Is there a gap in a qutrit chain with the moves 01 ↔ 21, 10 ↔ 22 and 11 ↔ 20?

Each site of an infinite chain has the states |0⟩, |1⟩, |2⟩, and H = Σhᵢ, where hᵢ acts on 2 consecutive sites as P₁ + P₂ + P₃ + 2P₄, with orthogonal projectors on
P₁: |01⟩ − |21⟩
P₂: 3|10⟩ − |22⟩
P₃: 2|11⟩ − 3|20⟩
P₄: |12⟩
Bound Δ, the infimum of the positive spectrum over all finite defects and domain walls between zero-energy states.

All bounds are rounded outwards (lower ones down, upper ones up). The percentage width comes from the printed bounds, as does the percentage after “at least”, which is rounded down.

Up to period 3, the repeating pattern on which no term acts is 0.

Upper bounds. H maps a finite defect in such patterns only to other shapes and positions of it, and any positive level among these is at least Δ (z is the Bloch phase per step, tried at ±1). A search of hundreds of defects for low levels gave this example:
- …000 22122 000… reaches more than 1000 shapes. Keeping 3, 10, 40, 200, 1000 of them, always adding the narrowest neighbour (widths up to 5, 5, 5, 6, 7), and minimizing ⟨H²⟩/⟨H⟩, which ignores zero modes, gives Δ ≤ 0.989, 0.452, 0.396, 0.392, 0.392, the last at z = 1.

On 3 sites, h₁+h₂ splits the strings on which it acts into connected classes:
001 021: [[1,−1], [−1,1]]/2, eigenvalues 0, 1
010 022 102 210 222: [[14,−3,0,−5,0], [−3,1,0,0,0], [0,0,9,0,−3], [−5,0,0,14,−3], [0,0,−3,−3,2]]/10, characteristic polynomial x(2000x⁴ − 8000x³ + 10180x² − 4360x + 189), eigenvalues 0, 0.0487, 0.929, 1.07, 1.95
011 020 100 211 220: [[105,−60,0,−65,0], [−60,90,0,0,0], [0,0,117,0,−39], [−65,0,0,105,−60], [0,0,−39,−60,103]]/130, characteristic polynomial x(65x² − 130x + 63)(26x² − 52x + 17), eigenvalues 0, (26 − 3√26)/26, (65 − √130)/65, (65 + √130)/65, (26 + 3√26)/26
012 212: [[5,−1], [−1,5]]/2, eigenvalues 2, 3
101 111 120 121 201 221: [[182,0,0,−65,0,−39], [0,80,−60,0,−60,0], [0,−60,350,0,0,0], [−65,0,0,325,0,0], [0,−60,0,0,155,−65], [−39,0,0,0,−65,78]]/130, eigenvalues 0.103, 0.503, 1.25, 1.65, …
110 122 200: [[157,−39,−60], [−39,273,0], [−60,0,90]]/130, characteristic polynomial 65x³ − 260x² + 294x − 81, eigenvalues 0.407, 1.39, 2.21
112 202: [[30,−6], [−6,9]]/13, characteristic polynomial 13x² − 39x + 18, eigenvalues (39 − 3√65)/26, (39 + 3√65)/26

Lower bounds. Let εₘ be the least nonzero level of m consecutive terms with open ends. Terms more than 1 apart commute, so their products are ≥ 0, and ‖h‖ ≤ 2. Squaring the block and adding its translates, as Knabe did, then gives Δ ≥ (mεₘ − 2)/(m − 1), which no length below makes positive. More flexibly, a semidefinite program makes Σᵢⱼhᵢhⱼ/(m − |i − j|) − γΣhᵢ/m + Y⊗1 − 1⊗Y ≥ 0 on the block, where Y acts on the excited states of m − 1 terms, within each class of strings that they connect. Over all translates Y cancels and only distant products are missing, so H² ≥ γH and Δ ≥ γ.
m | largest matrix | εₘ ≥ | in the class of | unknowns in Y | γ | seconds
2 | 6 | 0.0486 | 010 | 4 | fails (≈ −0.71) | 0.03
3 | 24 | 0.00360 | 0011 | 54 | fails (≈ −0.068) | 0.06
4 | 119 | 0.00362 | 00011 | 663 | 0.146 | 0.7
5 | 362 | 0.00363 | 000011 | – | not run | 0.1

What mattered at m = 4. Each version of that inequality is limited by a worst block state (uncertified), whose products at distance 0, 1, … add up to about the best γ, in units of its energy. With Y = 0 it has <1, 44, 50, 6% of its energy on successive terms, whereas Y forces equal shares.
version | % of its energy in the leading parts of h | products by distance | γ
Y = 0 | P₂: 48, P₁: 45, P₃: 7, the rest: <1 | 1.003, −1.335, 0.004, 0.001 | none
no products beyond distance 1 | P₁: 50, P₂: 35, P₃: 14, P₄: 1 | 1.014, −1.095 | none
full | P₁: 55, P₂: 33, P₃: 11, P₄: 1 | 1.012, −1.036, 0.144, 0.026 | 0.146

So 0.146 ≤ Δ ≤ 0.392, a width of 63% of the upper bound. The level ε₅ ≤ 0.00364, with ≈0, <1, 44, 50, 6% of its energy on successive terms, lies at least 97% below Δ: the ends put it inside the bulk gap.